13 repelling beads joined by 14 springs

Classical beads a to m move in three dimensions. Each of the springs ab, bc, bl, cd, de, di, dk, ef, fg, fh, hi, hj, kl, lm has the energy r²/2, and each of the 78 pairs of beads adds 1/r, r being their distance. Springs can cross. Enclose the lowest energy E₀.

Bounds are rounded outwards (lower ones down, upper ones up), the best c down, and energies in other dimensions up. Gaps come from the printed bounds.

For any w > 0, 1/r ≥ m(w) − wr²/2 with m = (3/2)w^(1/3), and equality at w = 1/r³. Giving each pair a weight w leaves Σ m(w) plus a quadratic form in the positions, with the matrix Ω = L − L(w), where L is the springs' graph Laplacian and L(w) that of the weights. So Ω ⪰ 0 proves E₀ ≥ Σ m(w).

Equal weights. The degrees are 1, 3, 2, 4, 2, 3, 1, 3, 2, 1, 2, 3, 1, and det(λ − L) = λ(λ³ − 5λ² + 6λ − 1)(λ³ − 7λ² + 12λ − 5)²(λ³ − 9λ² + 22λ − 13). Its lowest nonzero root, 0.1981, must cover the eigenvalue 13w of L(w), so w = 0.01523 (rounded down) and E₀ ≥ 29.00.

Paths. There are 14, 22, 18, 12, 8, 4 pairs at graph distances D = 1, 2, 3, 4, 5, 6. Try w = c/D³. By Cauchy–Schwarz a pair's r² is at most D times the sum of r² along a shortest path, so it loads each spring there by c/D², shared equally among such paths. The loads, divided by c, are
cd de di dk: 1 + 4/4 + 5/9 + 6/16 + 4/25 + 2/36 = 3.1461
bc ef hi kl: 1 + 3/4 + 4/9 + 4/16 + 4/25 + 2/36 = 2.66
bl fh: 1 + 4/4 + 3/9 = 2.3333
ab fg hj lm: 1 + 2/4 + 3/9 + 2/16 + 2/25 + 2/36 = 2.0939
Loads up to 1 keep Ω ⪰ 0, so c ≈ 0.3179. The unrounded c gives m ≈ 1.0237, 0.5118, 0.3412, 0.2559, 0.2047, 0.1706 and E₀ ≥ 37.12. Testing Ω directly allows c = 0.3834, for 39.51.

Free weights. E is convex in the Gram matrix of the beads, so its minimum in 12 dimensions is easy to find, and its unrounded distances give the best w, here rounded down.
pairs | D | r | w | m
ab fg hj lm | 1 | 1.271 | 0.486 | 1.17933
bc ef hi kl | 1 | 1.421 | 0.348 | 1.05508
bl fh | 1 | 1.403 | 0.361 | 1.06806
cd de di dk | 1 | 1.539 | 0.274 | 0.97426
ac eg ij km | 2 | 2.476 | 0.0658 | 0.60557
al bm fj gh | 2 | 2.441 | 0.0687 | 0.61434
bd df dh dl | 2 | 2.811 | 0.045 | 0.53353
bk cl eh fi | 2 | 2.075 | 0.111 | 0.72088
ce ci ek ik | 2 | 2.855 | 0.0429 | 0.52510
ck ei | 2 | 1.629 | 0.231 | 0.92037
ad dg dj dm | 3 | 3.984 | 0.0158 | 0.37639
ak cm ej gi | 3 | 3.343 | 0.0267 | 0.44833
am gj | 3 | 3.094 | 0.0337 | 0.48451
be bi cf ch el fk hk il | 3 | 4.170 | 0.0137 | 0.35892
ae ai cg cj em gk im jk | 4 | 5.276 | 0.0068 | 0.28418
bf bh fl hl | 4 | 5.534 | 0.00589 | 0.27089
af ah bg bj fm gl hm jl | 5 | 6.616 | 0.00345 | 0.22665
ag aj gm jm | 6 | 7.662 | 0.00222 | 0.19568
Ω has the diagonal 0.278, 1.534, 0.817, 2.661, 0.817, 1.534, 0.278, 1.534, 0.817, 0.278, 0.817, 1.534, 0.278, and exact elimination finds only the positive pivots 0.278, 0.585, 0.320, 1.28, 0.525, 0.807, 0.04, 0.206, 0.259, 0.004, 0.02, 0.01. So E₀ ≥ 41.901. Weights of 14 digits (0.02 s) give 41.932396, and with the best of 150 descents in 3D,
41.932396 ≤ E₀ ≤ 41.932397.

Relative to the upper bound, the gap is 31% with equal weights, 11% with paths, 5.8% with the best c and under 0.0001% with free weights. The relaxed optimum spans 3 dimensions (numerically), with Σx² = 90.4, 7.10, 7.10 along its principal axes. The best energies found in 1D (50.9974) and in 2D (41.9564) obey the same bound.